Sturmian bounds for H₇⁶⁺ as a capped trigonal prism

Nuclei 1–3 (charge 1) are at height z = 0.8, 1.2 from the z axis, at azimuths 0°, 120° and 240°; nuclei 4–6 (charge 1) are at height z = −0.8, 1.2 from the z axis, at azimuths 0°, 120° and 240°; nucleus 7 (charge 1) is at (0,0,2). They are held fixed. An electron in ℝ³, at distances r₁, …, r₇ from them, has H = −½Δ − 1/r₁ − … − 1/r₇ in atomic units. We enclose its ground energy E.

Bounds are rounded outwards (lower ones down, upper ones up), and the ratios Mv/v up for E's lower bound and down for its upper one. Gaps and percentages of −E come from the printed bounds.

The point group C₃v makes the sites within {1–3} and {4–6} equivalent. The table gives the distances Rᵢⱼ, the potential of the other charges Zⱼ, and ⟨H⟩ (rounded up) in each nucleus's own 1s orbital. Distances, overlaps and matrices are shown rounded, but used unrounded.
site | to 1 | to 2 | to 3 | to 4 | to 5 | to 6 | to 7 | Σ Zⱼ/Rᵢⱼ | 1s energy
1 | 0 | 2.08 | 2.08 | 1.6 | 2.62 | 2.62 | 1.70 | 2.94 | −3.25
4 | 1.6 | 2.62 | 2.62 | 0 | 2.08 | 2.08 | 3.05 | 2.68 | −3.04
7 | 1.70 | 1.70 | 1.70 | 3.05 | 3.05 | 3.05 | 0 | 2.75 | −3.08
Site 1 gives E ≤ −3.25, and merging all 7 units of charge gives E ≥ −24.5.

In the inner product of −½Δ + k²/2, k/rᵢ = Σₙ Pᵢₙ/n, where Pᵢₙ projects on the n² Sturmians of shell n about site i (hydrogen orbitals, all with exponent k). So H ≥ −k²/2 exactly when K = Σ ZᵢPᵢₙ/n is at most k (Birman–Schwinger). Past shell N, replacing 1/n by 1/(N+1) raises K and gives a lower bound on E, while replacing it by 0 gives an upper bound. As Σₙ Pᵢₙ = 1, either leaves a finite matrix.

For N = 1, K ≤ 3.5 + ½Σ ZᵢPᵢ₁, and that sum's nonzero eigenvalues are those of Mᵢⱼ = S(Rᵢⱼ)Zⱼ, with the overlap S(R) = (1+kR)e^(−kR). For a positive v, the top one lies between the least and greatest (Mv)ᵢ/vᵢ (Collatz–Wielandt). At k = 4.1, S(1.6) = 0.011, S(1.70) = 0.0076, S(2.08) = 0.0019 and the rest are under 0.0005. Here are M, with its columns summed over equivalent sites, and a v:
M | 1–3 | 4–6 | 7 | v | Mv/v
1 | 1.004 | 0.011 | 0.008 | 1 | 1.023
4 | 0.011 | 1.004 | <0.001 | 1 | 1.016
7 | 0.023 | <0.001 | 1 | 1 | 1.023
So K ≤ 3.5 + 1.023/2 ≤ 4.1, and E ≥ −8.405.
For the upper bound, K ≥ Σ ZᵢPᵢ₁. At k = 1.7, S(1.6) = 0.245, S(1.70) = 0.217, S(2.08) = 0.132, S(2.62) = 0.063 and S(3.05) = 0.035. Here are M, with its columns summed over equivalent sites, and a v:
M | 1–3 | 4–6 | 7 | v | Mv/v
1 | 1.265 | 0.371 | 0.217 | 3 | 1.729
4 | 0.371 | 1.265 | 0.035 | 2 | 1.874
7 | 0.651 | 0.104 | 1 | 3 | 1.720
So K reaches 1.720 ≥ 1.7, and E ≤ −1.445.

More shells, with k tuned, give these bounds in interval arithmetic. Only functions invariant under C₃v are needed, as the ground state is positive.
N | functions | tail 7/(N+1) | lower | upper | gap/(−E) | time
1 | 3 | 7/2 | −8.05 | −1.50 | 168% | 20 ms
2 | 11 | 7/3 | −4.80 | −2.41 | 61% | 20 ms
3 | 26 | 7/4 | −4.06 | −3.25 | 21% | 10 ms
4 | 51 | 7/5 | −3.95 | −3.72 | 5.9% | 20 ms
6 | 139 | 1 | −3.910 | −3.877 | 0.85% | 30 ms
8 | 294 | 7/9 | −3.903 | −3.889 | 0.36% | 60 ms
12 | 878 | 7/13 | −3.8991 | −3.8948 | 0.11% | 0.7 s
16 | 1953 | 7/17 | −3.8983 | −3.8964 | 0.049% | 4.2 s
From N = 8 to 16 the gap falls like N^−2.9. The upper bound passes site 1's −3.25 by N = 4. An uncertified Ritz calculation in 337 Gaussians gives −3.8975.

A cut only misprices the weight beyond it. Here, uncertified, are the N = 16 trial state's weights ⟨Pᵢₙ⟩ in percent, the Gaussians' ⟨1/rᵢ⟩ = −∂E/∂Zᵢ, and the same derivative of the N = 2 lower bound.
site | n=1 | 2 | 3 | 4 | 5 | n>5 | ⟨1/rᵢ⟩ | at N=2
1 | 14.3 | 27.7 | 33.4 | 19.1 | 3.2 | 2.3 | 0.740 | 1.25
4 | 5.9 | 16.6 | 30.8 | 29.6 | 12.3 | 4.8 | 0.574 | 1.04
7 | 9.1 | 22.6 | 33.6 | 23.6 | 7.4 | 3.7 | 0.650 | 1.28
So ⟨−½Δ⟩ ≈ −3.898 + 3×0.740 + 3×0.574 + 0.650 ≈ 0.69. Cutting only some sites from 12 shells to 2 drops the lower bound from −3.900 to −4.291 for {4–6} (10% of −E), −4.065 for {1–3} (4.2%) and −3.974 for {7} (1.9%).

Changing the charge of {1–3}, at N = 12:
charge | E
0.25 | [−2.4371, −2.4335]
0.5 | [−2.8776, −2.8743]
0.75 | [−3.3652, −3.3618]
1 | [−3.8991, −3.8948]
1.25 | [−4.4744, −4.4677]
1.5 | [−5.088, −5.076]
E is concave in it, with slope −3⟨1/r₁⟩. So the chords from 1 to 0.75 and 1.25 prove 0.70 ≤ ⟨1/r₁⟩ ≤ 0.773.